Ground state of a quantum graph with four independent loops and seven Dirichlet ends

The wires are AB, AC, AD, AF, AG, BD, CE, CF, EG, FI, GH, GI, AO, BO, DO, EO, HO, HO, IO of length 1. On each, the Hamiltonian is −d²/dx². At an end marked O, ψ = 0. At the vertices A to I, ψ is continuous and its outgoing slopes add up to zero. Bound the lowest level λ₁.

Bounds are rounded outwards (lower ones down, upper ones up), and the tabulated energies are rounded up. Gaps come from the printed bounds.

The total length is 19, and every point has two routes to O that share no wire, so rearrangement onto an interval gives λ₁ ≥ π²/361 ≥ 0.0273.

The torsion function w solves −w″ = 1. Its vertex values, named after the vertices, obey Σ(own − neighbour's)/ℓ = Σℓ/2, summed over a vertex's wires, of lengths ℓ:

6A − B − C − D − F − G = 3
−2A + 6B − 2D = 3
−2A + 6C − 2E − 2F = 3
−2A − 2B + 6D = 3
−2C + 6E − 2G = 3
−2A − 2C + 6F − 2I = 3
−A − E + 4G − H − I = 2
−2G + 6H = 3
−2F − 2G + 6I = 3

So (A, B, C, D, E, F, G, H, I) = (387, 294, 471, 294, 354, 471, 390, 197, 354)/134.

wire | ℓ | w, with x from the first end | maximum | ∫w | ∫w²
AB | 1 | 387/134 − 13x/67 − x²/2 | 2.888 at A | 2.6244 | 6.929
AC | 1 | 387/134 + 151x/134 − x²/2 | 3.515 at C | 3.2848 | 10.824
AD | 1 | 387/134 − 13x/67 − x²/2 | 2.888 at A | 2.6244 | 6.929
AF | 1 | 387/134 + 151x/134 − x²/2 | 3.515 at F | 3.2848 | 10.824
AG | 1 | 387/134 + 35x/67 − x²/2 | 3.025 at x = 35/67 | 2.9826 | 8.897
BD | 1 | 147/67 + x/2 − x²/2 | 2.319 at x = 1/2 | 2.2774 | 5.188
CE | 1 | 471/134 − 25x/67 − x²/2 | 3.515 at C | 3.1617 | 10.061
CF | 1 | 471/134 + x/2 − x²/2 | 3.640 at x = 1/2 | 3.5983 | 12.949
EG | 1 | 177/67 + 103x/134 − x²/2 | 2.937 at x = 103/134 | 2.8595 | 8.184
FI | 1 | 471/134 − 25x/67 − x²/2 | 3.515 at F | 3.1617 | 10.061
GH | 1 | 195/67 − 63x/67 − x²/2 | 2.910 at G | 2.2736 | 5.344
GI | 1 | 195/67 + 31x/134 − x²/2 | 2.937 at x = 31/134 | 2.8595 | 8.184
AO | 1 | 387/134 − 160x/67 − x²/2 | 2.888 at A | 1.5274 | 3.029
BO | 1 | 147/67 − 227x/134 − x²/2 | 2.194 at B | 1.1803 | 1.796
DO | 1 | 147/67 − 227x/134 − x²/2 | 2.194 at D | 1.1803 | 1.796
EO | 1 | 177/67 − 287x/134 − x²/2 | 2.642 at E | 1.4042 | 2.555
HO | 1 | 197/134 − 65x/67 − x²/2 | 1.470 at H | 0.8184 | 0.851
HO | 1 | 197/134 − 65x/67 − x²/2 | 1.470 at H | 0.8184 | 0.851
IO | 1 | 177/67 − 287x/134 − x²/2 | 2.642 at I | 1.4042 | 2.555

For a positive function, the least value of −w″/w is a lower bound (Barta), so λ₁ ≥ 1/max w ≥ 0.2747. As a trial state, w gives λ₁ ≤ ∫w/∫w² ≈ 43.326/117.81, at most 0.3678.

Grounding one more vertex (ψ = 0 there) gives a lowest level of at most λ₂. The new torsion function peaks at 13/8 for A, 3.100 for B, 1.911 for C, 3.100 for D, 2.595 for E, 1.911 for F, 2.414 for G, 3.409 for H and 2.595 for I. With A grounded it has B = 3/4, C = 3/2, D = 3/4, E = 3/2, F = 3/2, G = 3/2, H = 1, I = 3/2 and peaks on CE, on CF, on EG, on FI and on GI, so Barta gives λ₂ ≥ 0.615.

With more digits, the energy of w is 43.3259/117.807 ≈ 0.36777, and its variance is 19/117.807 − 0.36777² ≈ 0.02603. Temple's bound is 0.36777 − 0.02603/(0.615 − 0.36777), so λ₁ ≥ 0.2624, no better than Barta's 0.2747. Each further step solves −v″ = w and replaces w by v. The table gives its energy and variance, and Temple's bound both with λ₂ ≥ 0.615 and with λ₂ ≥ 1.17, which an exact count of levels proves.

step | upper | variance | lower, with 0.615 | with 1.17 | smaller gap/upper | time so far
1 | 0.36777 | 0.02603 | 0.2624 | 0.3353 | 8.8% | <1 ms
2 | 0.36101 | 0.000367 | 0.35956 | 0.36055 | 0.13% | 3 ms
3 | 0.36073527 | 1.8833×10⁻⁵ | 0.360661 | 0.360711 | 0.0067% | 5 ms
4 | 0.36071932 | 1.15×10⁻⁶ | 0.3607147 | 0.3607178 | 0.00042% | 8 ms